Is there a gap in a qutrit chain with the moves 00 ↔ 01, 02 ↔ 10 and 11 ↔ 21?

Each site of an infinite chain has the states |0⟩, |1⟩, |2⟩, and H = Σhᵢ, where hᵢ acts on 2 consecutive sites as P₁ + P₂ + P₃ + P₄, with orthogonal projectors on
P₁: 2|00⟩ − |01⟩
P₂: |02⟩ − 2|10⟩
P₃: |11⟩ − 3|21⟩
P₄: |20⟩
Bound Δ, the infimum of the positive spectrum over all finite defects and domain walls between zero-energy states.

All bounds are rounded outwards (lower ones down, upper ones up). The percentage width comes from the printed bounds, as does the percentage after “at least”, which is rounded down.

Up to period 3, the repeating pattern on which no term acts is 2.

Upper bounds. H maps a finite defect in such patterns only to other shapes and positions of it, and any positive level among these is at least Δ. A search of hundreds of defects for low levels gave this example:
- …222 1 222… reaches more than 1000 shapes. Keeping 3, 10, 40, 200, 1000 of them, always adding the narrowest neighbour (widths up to 3, 5, 7, 9, 11), and minimizing ⟨H²⟩/⟨H⟩, which ignores zero modes, gives Δ ≤ 0.602, 0.505, 0.465, 0.446, 0.437.

On 3 sites, h₁+h₂ splits the strings on which it acts into connected classes:
the 10 strings connected to 000: eigenvalues 0.000309, 0.0199, 0.544, 0.613, …
022 102 110 202 210: [[2,−4,0,0,0], [−4,10,−4,0,0], [0,−4,9,0,−3], [0,0,0,12,−4], [0,0,−3,−4,17]]/10, characteristic polynomial (x − 1)(625x⁴ − 2500x³ + 3025x² − 1050x + 2), eigenvalues 0.00192, 0.595, 1, 1.40, …
111 121 211 221: [[2,−3,−3,0], [−3,9,0,0], [−3,0,10,−3], [0,0,−3,9]]/10, characteristic polynomial x(x − 1)(10x² − 20x + 9), eigenvalues 0, (10 − √10)/10, 1, (10 + √10)/10
112 212: [[1,−3], [−3,9]]/10, eigenvalues 0, 1
120 (and 1 more with this spectrum): 1
200 201: [[9,−2], [−2,6]]/5, eigenvalues 1, 2

Lower bounds. Let εₘ be the least nonzero level of m consecutive terms with open ends. Terms more than 1 apart commute, so their products are ≥ 0, and ‖h‖ ≤ 1. Squaring the block and adding its translates, as Knabe did, then gives Δ ≥ (mεₘ − 1)/(m − 1), which no length below makes positive. More flexibly, a semidefinite program makes Σᵢⱼhᵢhⱼ/(m − |i − j|) − γΣhᵢ/m + Y⊗1 − 1⊗Y ≥ 0 on the block, where Y acts on the excited states of m − 1 terms, within each class of strings that they connect. Over all translates Y cancels and only distant products are missing, so H² ≥ γH and Δ ≥ γ.
m | largest matrix | εₘ ≥ | in the class of | unknowns in Y | γ | seconds
2 | 10 | 0.000309 | 000 | 4 | fails (≈ −0.97) | 0.03
3 | 46 | 0.000871 | 0000 | 82 | 0.220 | 0.2
4 | 172 | 0.00101 | 00000 | 1193 | 0.220 | 3

What mattered at m = 4. Each version of that inequality is limited by a worst block state (uncertified), whose products at distance 0, 1, … add up to about the best γ, in units of its energy. With Y = 0 it has 36, 49, 13, 2% of its energy on successive terms, whereas Y forces equal shares.
version | % of its energy in the leading parts of h | products by distance | γ
Y = 0 | P₂: 55, P₃: 35, P₄: 10 | 1.000, −1.365, 0.060, 0.002 | none
no products beyond distance 1 | P₂: 94, P₄: 5, P₃: 1, the rest: <1 | 1.000, −0.782 | 0.217
full | P₂: 94, P₄: 5, P₃: 1 | 1.000, −0.781, 0.001, 0.0001 | 0.220

So 0.220 ≤ Δ ≤ 0.437, a width of 50% of the upper bound. The level ε₄ ≤ 0.00102, with 19, 48, 27, 6% of its energy on successive terms, lies at least 99% below Δ: the ends put it inside the bulk gap.